Free energy of a sixteen-vertex model on the square lattice

Each edge of the infinite square lattice is empty (0) or carries a bond (1). A vertex has Boltzmann weight 2 with no bond; 1 with one bond or four bonds; and is otherwise forbidden. Bound κ = lim Z^(1/N), where Z sums these weights on a rectangle of N vertices, with the outgoing edges free. The free energy per vertex is −kT ln κ.

Bounds are rounded outwards (lower ones down, upper ones up). Gaps and percentages come from the printed numbers.

Let λₙ and μₙ be the growth factors of Z per row on an open strip and on a cylinder, with rows of n vertices. Building Z column by column instead uses a matrix S that is symmetric, because the weights are mirror symmetric. Rayleigh's principle for S, with half of a strip as trial vector, gives κ^(n−m) ≥ λₙ/λₘ for even m < n, and tr Sⁿ gives κⁿ ≤ μₙ for even n (Calkin–Wilf).

Each growth factor is the top eigenvalue of a transfer matrix T, in which a row stands for the n edges that lead to the next. Rows equivalent under spatial symmetry form one class. Entry (i, j) sums the weights of all rows of class j that can follow one of class i. Rows that are forbidden, or that nothing can follow, are left out.

With no vertices a row is one free edge, so λ₀ = 2.
Strip of 1, on 0, 1: T = [4 1; 1 1], so λ₁ = (5 + √13)/2 ≈ 4.3028.
Strip of 2, on 00, 01, 11: T = [10 6 1; 3 2 0; 1 0 1] has the characteristic factor x² − 13x + 13, so λ₂ = (13 + 3√13)/2 ≈ 11.908.
Cylinder of 2, joined both ways round, on 00, 01, 11: T = [6 4 1; 2 1 0; 1 0 1] has the characteristic factor x² − 7x − 3, so μ₂ = (7 + √61)/2 ≈ 7.4051.
Strip of 3, on 000, 001, 010, 011, 101, 111: T = [24 14 9 6 2 1; 7 5 3 1 1 0; 9 6 1 0 1 0; 3 1 0 1 0 0; 2 2 1 0 0 0; 1 0 0 0 0 1] maps (218, 66, 76, 23, 20, 7) to (7025, 2127, 2454, 743, 644, 225), so 225/7 ≤ λ₃ ≤ 743/23. Numerically, λ₃ ≈ 32.232.
Cylinder of 3, on 000, 001, 011, 111: T = [14 15 6 1; 5 5 1 0; 2 1 0 0; 1 0 0 1] has the characteristic factor x⁴ − 20x³ + 37x − 13, so μ₃ ≈ 19.908.
Strip of 4, on 0000, 0001, 0010, 0011, 0101, 0110, 0111, 1001, 1011, 1111: T = [58 34 42 14 12 9 6 5 4 1; 17 12 13 2 5 3 1 2 1 0; 21 13 12 3 4 0 0 2 1 0; 7 2 3 4 0 0 0 0 1 0; 6 5 4 0 1 0 0 1 0 0; 9 6 0 0 0 1 0 1 0 0; 3 1 0 0 0 0 1 0 0 0; 5 4 4 0 2 1 0 1 0 0; 2 1 1 1 0 0 0 0 0 0; 1 0 0 0 0 0 0 0 0 1], so λ₄ ≈ 87.378.
Cylinder of 4, on 0000, 0001, 0011, 0101, 0111, 1111: T = [34 48 20 8 8 1; 12 16 4 3 1 0; 5 4 2 0 0 0; 4 6 0 1 0 0; 2 1 0 0 0 0; 1 0 0 0 0 1] maps (209, 71, 26, 24, 9, 4) to (11302, 3829, 1381, 1286, 489, 213), so 1381/26 ≤ μ₄ ≤ 489/9. Numerically, μ₄ ≈ 53.988.

Each eigenvalue lies between a Rayleigh quotient and the largest ratio (Tv)ᵢ/vᵢ of a positive vector (Collatz–Wielandt), and what follows uses those enclosures unrounded, or the exact values. The table takes the best m, and gives the least gap so far in ln κ over the estimated entropy, Δ ≈ 0.588 per vertex.
n | m | κ ≥ | κ ≤ | gap/Δ | time
1 | 0 | 2.1513 | – | – | <0.01 s
2 | 0 | 2.4401 | 2.7213 | 19% | <0.01 s
3 | 2 | 2.7066 | – | 0.92% | <0.01 s
4 | 2 | 2.7087 | 2.7107 | 0.13% | <0.01 s
5 | 4 | 2.710610 | – | 0.0056% | <0.01 s
6 | 4 | 2.7106210 | 2.7106302 | 0.00058% | <0.01 s
7 | 6 | 2.71062989 | – | 1.9×10⁻⁵% | <0.01 s
8 | 6 | 2.71062994708 | 2.71062999131 | 2.8×10⁻⁶% | <0.01 s
9 | 8 | 2.71062999030 | – | 6.3×10⁻⁸% | <0.01 s

Parity matters here: λ₂/λ₁ = 2.768 exceeds κ and μ₃^(1/3) = 2.71026 is below κ. In ln κ, the row n = 4 lies 0.12% of Δ below the best lower bound and 0.0044% above the best upper one, whereas the naive λ₄^(1/4) = 3.057 lies 20% above the upper.

Altogether 2.71062999030 ≤ κ ≤ 2.71062999131, so 0.99718107662 ≤ ln κ ≤ 0.99718107700. Averaging each vertex weight independently, like Pauling, gives κ ≈ 4 × 7/16 = 1.7500, whose logarithm lies 74% of Δ below the lower bound.